Choosing N-representability conditions beyond P, Q and G: 6 electrons in 7 orbitals of vinyllithium with its C3–H6 bond stretched to 2.10 Å

Vinyllithium (C₂H₃Li, SMILES [Li]C=C, with its heavy atoms numbered from the left), with its C3–H6 bond stretched from 1.09 to 2.10 Å. Bond lengths in Å: Li–C2 1.88; C2–C3 1.33. We keep 6 electrons in 7 localized RHF/6-31G* orbitals, and freeze the other 12. Filled in the mean field: 1 = σ(C2–C3), 2 = σ(Li–C2), 3 = σ(C3–H6). Empty: 4 = p(Li), 5 = σ*(C3–H6), 6 = σ*(Li–C2), 7 = σ*(C2–C3).

H = Σ h_pq E_pq + ½ Σ (pq|rs)(E_pq E_rs − δ_qr E_ps), where E_pq = a_p†a_q + b_p†b_q, and a and b annihilate up and down electrons. Our bounds are for this finite model, defined by these rounded integrals, with h_pq = h_qp, (pq|rs) = (qp|rs) = (rs|pq) and all others zero. Repulsion integrals under 15 were replaced by their mean field. All energies are in millihartree.
h11 = −3050, h22 = −2238, h33 = −1786, h44 = −998, h55 = −1809, h66 = −1185, h77 = −1751, h12 = −121, h13 = 18, h15 = −11, h17 = −55, h23 = 145, h25 = −19, h26 = 289, h27 = −101, h35 = −319, h36 = 27, h37 = 100, h56 = 15, h57 = 96, h67 = 53
(11|11) = 758, (11|22) = 427, (11|33) = 305, (11|44) = 195, (11|55) = 420, (11|66) = 265, (11|77) = 676, (22|22) = 558, (22|33) = 205, (22|44) = 216, (22|55) = 279, (22|66) = 317, (22|77) = 448, (33|33) = 447, (33|44) = 131, (33|55) = 430, (33|66) = 165, (33|77) = 298, (44|44) = 213, (44|55) = 153, (44|66) = 196, (44|77) = 195, (55|55) = 486, (55|66) = 198, (55|77) = 413, (66|66) = 237, (66|77) = 274, (77|77) = 661
(12|12) = 26, (15|15) = 25, (17|17) = 139, (25|25) = 42, (26|26) = 51, (27|27) = 28, (35|35) = 144, (46|46) = 27, (57|57) = 28
(11|13) = −21, (11|15) = −29, (11|23) = −39, (11|26) = −75, (11|27) = 43, (11|35) = 125, (11|37) = −33, (11|56) = −18, (22|12) = 33, (22|13) = −20, (22|17) = 73, (22|25) = 89, (22|26) = −94, (22|35) = 59, (22|37) = −26, (22|56) = −44, (33|12) = −16, (33|13) = 18, (33|15) = 20, (33|17) = −46, (33|25) = −50, (33|26) = −23, (33|27) = 18, (33|35) = −32, (33|36) = −27, (33|56) = 31, (44|25) = 15, (44|35) = 26, (55|17) = −67, (55|23) = −22, (55|25) = −45, (55|26) = −38, (55|27) = 25, (55|35) = 38, (55|36) = −20, (55|56) = 19, (66|17) = 32, (66|25) = 36, (66|26) = −26, (66|35) = 28, (66|56) = −18, (77|13) = −18, (77|15) = −21, (77|23) = −32, (77|25) = 18, (77|26) = −87, (77|27) = 27, (77|35) = 120, (77|37) = −31, (77|56) = −25
(12|17) = 21, (12|57) = 16, (13|15) = 17, (13|17) = −17, (15|57) = −20, (17|25) = 45, (17|26) = −30, (17|35) = −35, (17|56) = −18, (23|35) = −31, (25|26) = −25, (25|56) = −18, (35|36) = 21, (35|56) = −21

How cheaply can we bound the energy E of the lowest singlet to within 0.7? The variational 2-RDM (two-electron reduced density matrix) lower bound, or bootstrap, is a semidefinite program. Its unknowns are the one- and two-body moments (expectation values), and it minimizes ⟨H⟩ under conditions that the true state meets. The moments that it finds, the minimizer, need not be those of any state. They can be taken real, and averaged over spin rotations and the changes of orbitals' signs that leave H unchanged. We start with the sum rules ⟨N⟩ = 6, ⟨E_pq N⟩ = 6⟨E_pq⟩ and ⟨S²⟩ = 0, and with ⟨O†O⟩ ≥ 0 for every O that removes two electrons (the P condition), adds two (Q) or moves one (G). At each step we try further conditions, going on to larger ones, up to a limit, if none gains much. We shortlist them by their results, and from that list keep the cheapest that meets the target, or else the cheapest that gains at least three quarters as much as the best.

For orbital 1, say, α1 = a1†a1, β1 = b1†b1, α1′ = 1 − α1, n1 = E11, m1 = 2 − n1, S1 is its spin, and z1, s1 and d1 project on zero, single and double occupation. A configuration lists the number of electrons in each orbital. The upper bound comes from a truncated configuration-interaction (CI) trial state, here multireference CISD (up to two electrons moved from 2220000 or 2200200), at −8746.76. Its main configurations, with their weights rounded down, are 2220000 92.3%, 2200200 5.4%, 2200110 0.51%, 2210100 0.26%, 0220002 0.24%, 2020020 0.24%. We build several such states with the help of full CI, which is affordable here, and pick one with a small error. Full CI also guides the search, by showing how much is left to gain. Numbers are computed in floating point unless they are called proved. Proved bounds are rounded outwards. Unproved energies and gains can be off by 1 in their last digit, as we round them so that they add up. Working uses the printed numbers, an expectation value given without working uses the unrounded moments, and a 0 may be a small number rounded.

Step 1. P, Q and G give −8751.14, which leaves a gap of 4.38. We show a few of the moments, rounded, in units of 10⁻⁴. We mostly pick ones that differ a lot from the trial state's, or that a test below depends on.
moment | meaning | trial state | minimizer
m2m3 | holes in σ(Li–C2) times holes in σ(C3–H6) | 23 | 237
m3n5 | holes in σ(C3–H6) times electrons in σ*(C3–H6) | 2376 | 2470
n5n6 | electrons in σ*(C3–H6) times electrons in σ*(Li–C2) | 79 | 297
E52² | a pair from σ(Li–C2) to σ*(C3–H6) | −579 | −901
E62² | a pair from σ(Li–C2) to σ*(Li–C2) | −1025 | −1442
E63² | a pair from σ(C3–H6) to σ*(Li–C2) | −198 | −32
E51E72 | electrons from σ(C2–C3) to σ*(C3–H6) and from σ(Li–C2) to σ*(C2–C3) | 351 | 178
Against the trial state, the minimizer changes the terms of H that move no electrons by +8.2. Among the others, it saves most on moving a pair from σ(Li–C2) to σ*(Li–C2) (−2.1), then two electrons from σ(C2–C3) and σ(Li–C2) to σ*(C3–H6) and σ*(C2–C3) (−1.5), then a pair from σ(Li–C2) to σ*(C3–H6) (−1.4).
With K = n4 + n5 + n6 + n7 electrons excited, ⟨K(K − 1)⟩/⟨K⟩ would be 1 for double excitations alone. It is 1.01 in the trial state and 1.47 in the minimizer, whose excitations come in larger bunches.

Erdahl's T1 condition is ⟨O†O + OO†⟩ ≥ 0 for any sum O of products of three annihilators. The three-body terms cancel. T2 is like T1, but for products of a creator followed by two annihilators. The negative eigenvalues of the whole T1 matrix, over spin orbitals, add up to −1262 in those units, with most weight on products of the orbitals 157 (7%), 235 (6%), 236 (6%) and 336 (5%). Those of T2 add up to −5908, led by 5†36 (4%), 5†26 (4%), 2†35 (3%) and 3†25 (3%).

To find the numbered tests, we scan thousands of simple inequalities at the minimizer, and pick a few that it breaks, favouring short ones with a large estimated gain.

(1) This tests the amplitude for moving a pair from σ(Li–C2) to σ*(C3–H6) with the T1 operators u = a3a5b5, v = a2b3a5 and w = a2b2a3, writing (u,v) for ⟨u†v + vu†⟩.
(u,u) = ⟨α3α5β5 + α3′α5′β5′⟩ = ⟨½ m3 + d5 − ½ m3n5⟩ = ½(1320) + 589 − ½(2470) = 14
(v,v) = ⟨α2β3α5 + α2′β3′α5′⟩ = ⟨½ n5 + ¼ m2m3 − ¼ m2n5 − ¼ m3n5 − ⅓ S2·S3 + ⅓ S2·S5 − ⅓ S3·S5⟩ = ½(1295) + ¼(237) − ¼(285) − ¼(2470) − ⅓(−3) + ⅓(−12) − ⅓(−17) ≈ 20.7
(w,w) = ⟨α2β2α3 + α2′β2′α3′⟩ = ⟨1 − m2 − ½ m3 + z2 + ½ m2m3⟩ = 10000 − 225 − ½(1320) + 93 + ½(237) = 9326.5
(u,v) = ⟨−a3†b5†b3a2⟩ = ⟨⅙ E52m3 − ⅓ E53E32⟩ = ⅙(−63) − ⅓(3) = −11.5
(u,w) = ⟨a5†b5†b2a2⟩ = ⟨½ E52²⟩ = ½(−901) = −450.5
(v,w) = ⟨a5†b3†b2a3⟩ = ⟨−⅙ E52m3 + ⅓ E53E32⟩ = −⅙(−63) + ⅓(3) = 11.5
For O = 20u + 7v + w, (O,O) = 400(14) + 49(20.7) + 9326.5 + 280(−11.5) + 40(−450.5) + 14(11.5) ≈ −5138, which is impossible. The trial state gives 4370. Mixing in 5138/9508 ≈ 54% of the trial state would repair it, so alone it can close at most that much of the gap.

(2) This tests the amplitude for moving a pair from σ(C3–H6) to σ*(C3–H6) with the T2 operators u = b5†a3a6, v = b6†a3a5 and w = b3†a5a6.
(u,u) = ⟨α3β5′α6 + α3′β5α6′⟩ = ⟨½ n6 + ¼ m3n5 − ¼ m3n6 − ¼ n5n6 + ⅓ S3·S5 + ⅓ S3·S6 + ⅓ S5·S6⟩ = ½(237) + ¼(2470) − ¼(358) − ¼(297) + ⅓(−17) + ⅓(−13) + ⅓(−51) ≈ 545
(v,v) = ⟨α3α5β6′ + α3′α5′β6⟩ = ⟨½ n5 − ¼ m3n5 + ¼ m3n6 − ¼ n5n6 + ⅓ S3·S5 + ⅓ S3·S6 + ⅓ S5·S6⟩ = ½(1295) − ¼(2470) + ¼(358) − ¼(297) + ⅓(−17) + ⅓(−13) + ⅓(−51) = 18.25
(w,w) = ⟨β3′α5α6 + β3α5′α6′⟩ = ⟨1 − ½ m3 − ½ n5 − ½ n6 + ¼ m3n5 + ¼ m3n6 + ¼ n5n6 + ⅓ S3·S5 + ⅓ S3·S6 + ⅓ S5·S6⟩ = 10000 − ½(1320) − ½(1295) − ½(237) + ¼(2470) + ¼(358) + ¼(297) + ⅓(−17) + ⅓(−13) + ⅓(−51) ≈ 9328
(u,v) = ⟨−a6†b6†b5a5⟩ = ⟨−½ E65²⟩ = −½(74) = −37
(u,w) = ⟨−a5†b5†b3a3⟩ = ⟨−½ E53²⟩ = −½(−4549) = 2274.5
(v,w) = ⟨a6†b6†b3a3⟩ = ⟨½ E63²⟩ = ½(−32) = −16
For O = 4u + 3v − w, (O,O) = 16(545) + 9(18.25) + 9328 + 24(−37) − 8(2274.5) − 6(−16) ≈ −776, which is impossible. The trial state gives 449. So alone it can close at most 776/1225 ≈ 63% of the gap.

Braces limit O to some orbitals. Three sets in braces give the orbitals for each of O's three factors. Doublet or quartet limits O to that spin. We can ask that a few orbitals have a positive reduced density matrix, with only the electron numbers and spins that the other orbitals can complete. Its higher moments are new unknowns, shared with any other condition on those orbitals.
A condition's cost is its number of Lagrange multipliers: one for an equation or inequality, and r(r + 1)/2 for each spin block with r rows, which makes 3724 for P, Q and G. Its least eigenvalue is that of its matrix at the current minimizer, in the moments' units, with a row for each distinct product of operators. Its gain is the rise in the bound when we add it and solve again. A density matrix has a row for each allowed state. Higher moments are chosen to make the least eigenvalue as large as possible, even where kept conditions share them.
To search for good orbitals for a type of condition, we estimate the gains of many choices, solve with up to three of the most promising, and list the best. Other candidates may just take the orbitals of a numbered test. In all we solve with 16 conditions, and list 8.
condition | cost | least eigenvalue | gain
(1) alone | 1 | – | 0.09
(2) alone | 1 | – | 0.17
T1 on {6}{2,3,5}{2,3,5,6} | 84 | −37 | 0.31
density matrix of {3,5,6} | 105 | −4.7 | 0.48
density matrix of {2,3,5} | 105 | −2.0 | 0.31
quartet T2 on {2,3,5}†{2,5,6}{3,5,6} | 171 | −31 | 0.55
doublet T2 on {2,6}†{2,3,5}{2,3,5} | 171 | −29 | 0.18
quartet T1 on {1,2,3,5,6,7} | 210 | −17 | 0.80
We keep quartet T1 on {1,2,3,5,6,7}, and the gap falls to 3.58.

Step 2.
moment | meaning | trial state | minimizer
m2m3 | holes in σ(Li–C2) times holes in σ(C3–H6) | 23 | 262
m2n5 | holes in σ(Li–C2) times electrons in σ*(C3–H6) | 106 | 309
n5n6 | electrons in σ*(C3–H6) times electrons in σ*(Li–C2) | 79 | 274
E62² | a pair from σ(Li–C2) to σ*(Li–C2) | −1025 | −1368
E63² | a pair from σ(C3–H6) to σ*(Li–C2) | −198 | −38
⟨K(K − 1)⟩/⟨K⟩ is 1.47, against 1.01 in the trial state.

The negative eigenvalues of T1 add up to −771, led by 255 (9%), 336 (7%), 235 (6%) and 355 (6%). Those of T2 add up to −4667, led by 3†25 (5%), 5†36 (4%), 2†35 (3%) and 5†35 (3%).

(3) This tests the amplitude for moving a pair from σ(C3–H6) to σ*(C3–H6) with the T1 operators u = a2a5b5, v = a2a6b6 and w = a2a3b3.
(u,u) = ⟨α2α5β5 + α2′α5′β5′⟩ = ⟨½ m2 + d5 − ½ m2n5⟩ = ½(214) + 586 − ½(309) = 538.5
(v,v) = ⟨α2α6β6 + α2′α6′β6′⟩ = ⟨½ m2 + d6 − ½ m2n6⟩ = ½(214) + 62 − ½(291) = 23.5
(w,w) = ⟨α2α3β3 + α2′α3′β3′⟩ = ⟨1 − ½ m2 − m3 + z3 + ½ m2m3⟩ = 10000 − ½(214) − 1325 + 628 + ½(262) = 9327
(u,v) = ⟨a6†b6†b5a5⟩ = ⟨½ E65²⟩ = ½(70) = 35
(u,w) = ⟨a5†b5†b3a3⟩ = ⟨½ E53²⟩ = ½(−4541) = −2270.5
(v,w) = ⟨a6†b6†b3a3⟩ = ⟨½ E63²⟩ = ½(−38) = −19
For O = 4u − 2v + w, (O,O) = 16(538.5) + 4(23.5) + 9327 − 16(35) + 8(−2270.5) − 4(−19) = −611, which is impossible. The trial state gives 456.

We solve with 22 conditions, and list 11.
condition | cost | least eigenvalue | gain
density matrix of {1,2} | 15 | 3.7 | 0.00
T1 on {2}{3,5,6}{3,5,6} | 51 | −38 | 0.35
doublet T2 on {2}†{3,5}{2,3,5,6} | 78 | −31 | 0.19
T1 on {2}{3,5,6}{2,3,5,6} | 84 | −39 | 0.43
quartet T2 on {2,5,6}†{2,5,6}{3,5,6} | 171 | −24 | 0.33
quartet T2 on {2,3,5}†{2,5,6}{3,5,6} | 171 | −27 | 0.44
quartet T1 on {1,2,3,4,5,6} | 210 | 0.35 | 0.00
T1 on {2,3,5,6} | 220 | −43 | 0.70
density matrices of {2,3,5}, {2,5,6} and {3,5,6} | 315 | −4.1 | 0.64
quartet T2 on {1,2,3,5,6,7}†{2,5,6}{3,5,6} | 666 | −42 | 0.81
doublet T2 on {2,5,6}†{3,5}{2,3,5,6} | 666 | −45 | 0.44
We keep T1 on {2,3,5,6}, and the gap falls to 2.88.

Step 3.
moment | meaning | trial state | minimizer
d7 | σ*(C2–C3) doubly occupied | 28 | 38
m1m3 | holes in σ(C2–C3) times holes in σ(C3–H6) | 20 | 103
m1n7 | holes in σ(C2–C3) times electrons in σ*(C2–C3) | 141 | 181
m2m3 | holes in σ(Li–C2) times holes in σ(C3–H6) | 23 | 142
E71² | a pair from σ(C2–C3) to σ*(C2–C3) | −1017 | −1081
⟨K(K − 1)⟩/⟨K⟩ is 1.31, against 1.01 in the trial state.

The negative eigenvalues of T1 add up to −503, led by 357 (7%), 137 (6%), 355 (5%) and 157 (5%). Those of T2 add up to −3013, led by 5†17 (3%), 1†35 (3%), 2†35 (3%) and 3†17 (3%).

(4) This tests the amplitude for moving a pair from σ(C2–C3) to σ(C3–H6) with the T1 operators u = a1b1a7, v = a2b2a7, w = a1b1a5 and x = a3b3a7.
(u,u) = ⟨α1β1α7 + α1′β1′α7′⟩ = ⟨½ n7 + z1 − ½ m1n7⟩ = 8
(v,v) = ⟨α2β2α7 + α2′β2′α7′⟩ = ⟨½ n7 + z2 − ½ m2n7⟩ = 86
(w,w) = ⟨α1β1α5 + α1′β1′α5′⟩ = ⟨½ n5 + z1 − ½ m1n5⟩ = 632
(x,x) = ⟨α3β3α7 + α3′β3′α7′⟩ = ⟨½ n7 + z3 − ½ m3n7⟩ = 635
(u,v) = ⟨a2†b2†b1a1⟩ = ⟨½ E21²⟩ = 23
(u,w) = ⟨a7†a5 − a7†a5α1′ − a7†a5β1′⟩ = ⟨½ E75 − ½ E75m1⟩ = −52
(u,x) = ⟨a3†b3†b1a1⟩ = ⟨½ E31²⟩ = 63
(v,w) = 0
(v,x) = ⟨a3†b3†b2a2⟩ = ⟨½ E32²⟩ = 66
(w,x) = 0
For O = 13u − 2v + w − x, (O,O) = 169(8) + 4(86) + 632 + 635 − 52(23) + 26(−52) − 26(63) − 4(0) + 4(66) − 2(0) = −959, which is impossible. The trial state gives 554.

(5) This tests the amplitude for moving an electron from σ*(C3–H6) to σ*(C2–C3) with the T2 operators u = b7†a1a7, v = b3†a1a7, w = b1†a3a7 and x = b7†a1a5.
(u,u) = ⟨α1α7β7′ + α1′α7′β7⟩ = ⟨½ n7 − d7 + ⅔ S1·S7⟩ = 5
(v,v) = ⟨α1β3′α7 + α1′β3α7′⟩ = ⟨½ m1 − ¼ m1m3 − ¼ m1n7 + ¼ m3n7 + ⅓ S1·S3 + ⅓ S1·S7 + ⅓ S3·S7⟩ = 10
(w,w) = ⟨β1′α3α7 + β1α3′α7′⟩ = ⟨½ m3 − ¼ m1m3 + ¼ m1n7 − ¼ m3n7 + ⅓ S1·S3 + ⅓ S1·S7 + ⅓ S3·S7⟩ = 645
(x,x) = ⟨α1α5β7′ + α1′α5′β7⟩ = ⟨½ n5 − ¼ m1n5 + ¼ m1n7 − ¼ n5n7 + ⅓ S1·S5 + ⅓ S1·S7 + ⅓ S5·S7⟩ = 632
(u,v) = ⟨b7†b3α1′ − b7†b3α7⟩ = ⟨−½ E73n7 + ⅓ E73m1 − ⅙ E71E13⟩ = −5
(u,w) = ⟨−a3†b7†b1a1⟩ = ⟨−½ E31E71⟩ = −5
(u,x) = ⟨a7†a5 − a7†a5α1′ − a7†a5β7⟩ = ⟨½ E75 − ½ E75n7 − ⅙ E75m1 − ⅙ E71E15⟩ = −56
(v,w) = ⟨−a3†b3†b1a1⟩ = ⟨−½ E31²⟩ = −63
(v,x) = ⟨−a7†b7†b3a5⟩ = ⟨−½ E73E75⟩ = −3
(w,x) = 0
For O = 12u + 8v + w + x, (O,O) = 144(5) + 64(10) + 645 + 632 + 192(−5) + 24(−5) + 24(−56) + 16(−63) + 16(−3) + 2(0) = −843, which is impossible. The trial state gives 793. So alone it can close at most 843/1636 ≈ 52% of the gap.

We solve with 15 conditions, and list 10.
condition | cost | least eigenvalue | gain
(5) alone | 1 | – | 0.04
(4) with any coefficients | 10 | −6.0 | 0.11
density matrix of {1,5,7} | 105 | −0.49 | 0.22
doublet T2 on {2,6,7}†{7}{1,3,5} | 171 | −6.0 | 0.03
T1 on {5,7}{1,2,3}{1,2,3} | 192 | −8.0 | 0.18
T2 on {1,3,7}†{1,3}{5,7} | 378 | −6.7 | 0.09
quartet T1 | 630 | −1.3 | 0.02
T1 on {1,5,7}{3,5,7}{1,2,3,7} | 650 | −19 | 0.67
quartet T2 on {1,2,3,5,6,7}†{2,5,6}{3,5,6} | 666 | −8.3 | 0.20
quartet T2 on {1,2,3,5,6,7}†{1,5,7}{3,5,7} | 666 | −14 | 0.51
We keep T1 on {1,5,7}{3,5,7}{1,2,3,7}, and the gap falls to 2.21.

Step 4.
moment | meaning | trial state | minimizer
m2 | holes in σ(Li–C2) | 140 | 181
n6 | electrons in σ*(Li–C2) | 138 | 180
m2m3 | holes in σ(Li–C2) times holes in σ(C3–H6) | 23 | 117
E62² | a pair from σ(Li–C2) to σ*(Li–C2) | −1025 | −1197
E71E52 | electrons from σ(C2–C3) to σ*(C2–C3) and from σ(Li–C2) to σ*(C3–H6) | −833 | −904
Against the trial state, the minimizer changes the terms of H that move no electrons by +5.38. Among the others, it saves most on moving a pair from σ(Li–C2) to σ*(Li–C2) (−0.87), then two electrons from σ(C2–C3) and σ(Li–C2) to σ*(C3–H6) and σ*(C2–C3) (−0.64), then a pair from σ(C2–C3) to σ*(C2–C3) (−0.64).
⟨K(K − 1)⟩/⟨K⟩ is 1.21, against 1.01 in the trial state.

The negative eigenvalues of T1 add up to −270, led by 357 (9%), 224 (6%), 256 (5%) and 335 (5%). Those of T2 add up to −1715, led by 2†35 (3%), 3†26 (2%), 1†35 (2%) and 5†35 (2%).

We solve with 27 conditions, and list 11.
condition | cost | least eigenvalue | gain
density matrix of {1,5,7} | 105 | −0.12 | 0.03
quartet T2 on {2,5,6}†{2,5,6}{3,5,6} | 171 | −2.9 | 0.03
density matrices of {1,2,3}, {1,2,4}, {1,5,7} and {1,6,7} | 420 | −0.20 | 0.07
quartet T1 | 630 | −0.33 | 0.00
quartet T2 on {1,2,3,5,6,7}†{1,5,7}{3,5,7} | 666 | −5.7 | 0.13
T1 on {1,2,5}{1,2,3,7}{1,2,5,7} | 685 | −5.6 | 0.17
T1 on {1,2,3,5,7} | 875 | −8.6 | 0.30
T2 on {2,5,6}†{2,3,5}{3,6,7} | 1626 | −5.4 | 0.07
T1 on {1,2,5,6}{1,2,3,6,7}{2,3,5,6,7} | 2556 | −16 | 0.96
T1 on {1,2,3,5,6,7} | 2695 | −16 | 0.99
T2 on {1,2,3,5,6,7}†{2,3,5}{3,5,6} | 4236 | −8.9 | 0.23
The last addition has cut the gain of the density matrix of {1,5,7} from 0.22 to 0.03. We keep T1 on {1,2,5,6}{1,2,3,6,7}{2,3,5,6,7}, and the gap falls to 1.25.

Step 5.
moment | meaning | trial state | minimizer
d4 | p(Li) doubly occupied | 0 | 4
n6 | electrons in σ*(Li–C2) | 138 | 165
m2m3 | holes in σ(Li–C2) times holes in σ(C3–H6) | 23 | 75
S3·S4 | spin correlation of σ(C3–H6) and p(Li) | 0 | −5
E62² | a pair from σ(Li–C2) to σ*(Li–C2) | −1025 | −1145

The negative eigenvalues of T1 add up to −22, led by 224 (31%), 334 (12%), 226 (9%) and 127 (5%). Those of T2 add up to −397, led by 2†35 (5%), 5†35 (4%), 3†35 (3%) and 2†25 (3%).

(6) An odd number of electrons in σ(C3–H6) leaves a net spin. With Y = m3 − 1 and T = S3 + 2 S4, Y + 2Tz is odd, so its square is at least 1, and averaging over rotations gives 3Y² + 4T² ≥ 3.
⟨Y²⟩ = ⟨1 − m3 + 2 z3⟩ = 10000 − 1300 + 2(623) = 9946
⟨T²⟩ = ⟨¾ s3 + 3 s4 + 4 S3·S4⟩ = ¾(54) + 3(4) + 4(−5) = 32.5
⟨3Y² + 4T² − 3⟩ = 3(9946) + 4(32.5) − 30000 = −32, which is impossible. The trial state gives 0.

T2′ extends T2 by letting each of its two squares add its own single annihilators, on any of the same orbitals, to O.
We solve with 13 conditions, and list 12.
condition | cost | least eigenvalue | gain
density matrix of {3,4} | 15 | −0.30 | 0.00
(6) for every choice of orbitals | 42 | – | 0.00
density matrix of {2,3,5,6} | 902 | −0.11 | 0.05
density matrices of {2,3,4,7} and {2,3,5,6} | 1804 | −0.11 | 0.05
T1 on {1,2,5,7}{1,3,5,6,7}{2,3,5,6,7} | 2556 | −1.0 | 0.02
T1 on {1,2,3,5,6,7} | 2695 | −1.1 | 0.03
doublet T2 on {1,2,3,5,6,7}†{2,3,5}{2,3,5,6} | 4095 | −2.5 | 0.01
all of T1 | 6958 | −3.6 | 0.07
doublet T2 on {1,2,3,5,6,7}†{1,2,5,6}{1,2,3,5,6} | 10440 | −5.7 | 0.15
T2′ on {1,2,3,5,6,7}†{2,5,7}{1,2,3,5,7} | 11076 | −4.7 | 0.20
doublet T2 on {1,2,3,5,6,7} | 23436 | −15 | 0.66
T2′ on {1,2,3,5,6,7}†{1,2,3,5,7}{2,3,5,6,7} | 27531 | −21 | 0.68
We keep doublet T2 on {1,2,3,5,6,7}, and the gap falls to 0.59.

These five additions cost 27072, and meet the target. Leaving out each addition in turn would lose 0.00, 0.00, 0.00, 0.03 and 0.66. So T1 on {1,2,5,6}{1,2,3,6,7}{2,3,5,6,7}, the costliest that the target can spare, could now be dropped, which would save 2556 and leave a gap of 0.62. For comparison, P, Q and G would leave 1.18 with all of T1 at a cost of 6958, or 0.46 with all of T2′ at a cost of 74781.

For the conditions that we kept, the Lagrange multipliers write H as a constant plus terms with nonnegative expectation values (a sum-of-squares certificate, too long to print). Rounding them and the trial state, checking in exact arithmetic and rounding the result outwards proves −8747.35 ≤ E ≤ −8746.75.
Evaluating the certificate in the trial state shows where the remaining gap is, rounded so as to add up: 0.01 in P, 0.02 in Q, 0.09 in G, 0.04 in T1 on {1,2,5,6}{1,2,3,6,7}{2,3,5,6,7} and 0.43 in doublet T2 on {1,2,3,5,6,7}. The other conditions have under 0.01 each. Full CI gives −8747.16, so 0.40 of the gap is the trial state's own error.